Casimir inequalities for the spin-(1, 3/2) Heisenberg two-leg ladder

Each cell n ∈ ℤ has spins aₙ and bₙ of lengths 1 and 3/2 (ħ = 1), and

H = Σₙ [2 (aₙ·aₙ₊₁ + bₙ·bₙ₊₁) + 3 aₙ·bₙ].

Bound the ground-state energy per cell, e, in exact rationals by adding angular momenta.

Bounds and percentage ranges are rounded outwards (lower ends down, upper ends up), but a fraction's decimal after ≈ is rounded to the nearest. The gap and percentages come from the printed bounds.

Averaged over n, let x = ⟨aₙ·aₙ₊₁⟩, y = ⟨bₙ·bₙ₊₁⟩ and z = ⟨aₙ·bₙ⟩, so that e = 2x + 2y + 3z. A block here is two groups of spins, with one coupling inside each and one between them. The pairs in a group of total length A add up to [A(A + 1) − Σs(s + 1)]/2, and groups of lengths A ≥ B have a scalar product in [−B(A + 1), AB]. A block's lowest level is a linear inequality on the means, and a linear program combines these.

Single bonds give x ≥ −2, y ≥ −15/4 and z ≥ −5/2, so e ≥ −4 − 15/2 − 15/2 = −19.

Blocks of three spins:
- a₁·(b₁ + a₂) ≥ −1×(5/2 + 1), so x + z ≥ −7/2 (the last optimum had −9/2).
- b₂·(b₁ + b₃) ≥ −3/2×(3 + 1), so y ≥ −3 (was −15/4).
- b₂·(b₁ + a₂) ≥ −3/2×(5/2 + 1), so y + z ≥ −21/4 (was −25/4).
Then e = 2(x + z) + y + (y + z) ≥ −7 − 3 − 21/4 = −61/4 = −15.25. An optimal point is x = −5/4, y = −3, z = −9/4.

Blocks of four spins:
- b₂·(b₁ + a₂ + b₃) ≥ −3/2×(4 + 1), so 2y + z ≥ −15/2 (was −33/4).
Then e = 2(x + z) + (2y + z) ≥ −7 − 15/2 = −29/2 = −14.5. An optimal point is x = −1, y = −5/2, z = −5/2. Such blocks of five or six gain nothing in x, y and z alone.

All two-group blocks of up to six among seven consecutive spins (ordered a₁, b₁, a₂, …), with 10 unknowns, stay at −29/2.

From above, take products of blocks in which two groups at full length are coupled to their least total spin. The projection theorem gives the moments, and a bond between blocks has their product. Periods of 1, 2, 3 and 4 cells were searched.
- Single spins, repeated every two cells: point a₁, b₂ up and b₁, a₂ down. Then x = −1, y = −9/4 and z = −3/2, so e ≤ −11.
- Pairs: nothing lower was found.
- Up to five spins, repeated every four cells: couple a₁ + b₂ + a₃ (spin 7/2) with a₂ to total spin 5/2, pointing up, so that, for example, ⟨a₂·b₂⟩ = −27/14, ⟨a₁·a₂⟩ = −9/7, ⟨bᶻ₂⟩ = 135/98, ⟨aᶻ₁⟩ = 45/49 and ⟨aᶻ₂⟩ = −5/7; couple b₃ + a₄ + b₅ (spin 4) with b₄ to total spin 5/2, pointing down, so that, for example, ⟨a₄·b₄⟩ = −15/8, ⟨b₃·b₄⟩ = −45/16, ⟨aᶻ₄⟩ = −25/28, ⟨bᶻ₃⟩ = −75/56 and ⟨bᶻ₄⟩ = 15/14. Then x = (−2×9/7 − 2×1125/1372)/4 = −2889/2744, y = (−2×10125/5488 − 2×45/16)/4 = −3195/1372 and z = (−2×3375/2744 − 27/14 − 15/8)/4 = −17187/10976, so e ≤ −125793/10976 ≈ −11.4607.

Numerically, locally translation-invariant density matrices on 7 spins certify e ≥ −13.686 (2 s for the best cluster tried), and a matrix-product state of bond dimension 32 certifies e ≤ −13.302 (1 s). The gap between the rational bounds −29/2 and −125793/10976 is 3.04, about 23% of |e| ≈ 13.302. By the numerical bounds, the rational lower bound's own error is 26 to 40% of that gap.

The matrix-product state has x = −1.1082, y = −2.5122 and z = −2.0204 (uncertified). Its excess over −29/2, which includes its own error, is the sum of each inequality's slack times its multiplier:

inequality | slack | multiplier | product
x + z ≥ −7/2 | 0.3714 | 2 | 0.7428
2y + z ≥ −15/2 | 0.4552 | 1 | 0.4552

These products, from the rounded means, add up to 1.1980.

With coupling J on the z bonds, e = 2x + 2y + Jz. Other blocks then matter too:
- a₂·(a₁ + a₃) ≥ −1×(2 + 1), so x ≥ −3/2.
- a₂·(a₁ + b₂ + a₃) ≥ −1×(7/2 + 1), so 2x + z ≥ −9/2.

J | optimal x, y, z | e ≥
0 to 2 | −3/2, −3, −3/2 | −9 − (3/2)J
2 to 8 | −1, −5/2, −5/2 | −7 − (5/2)J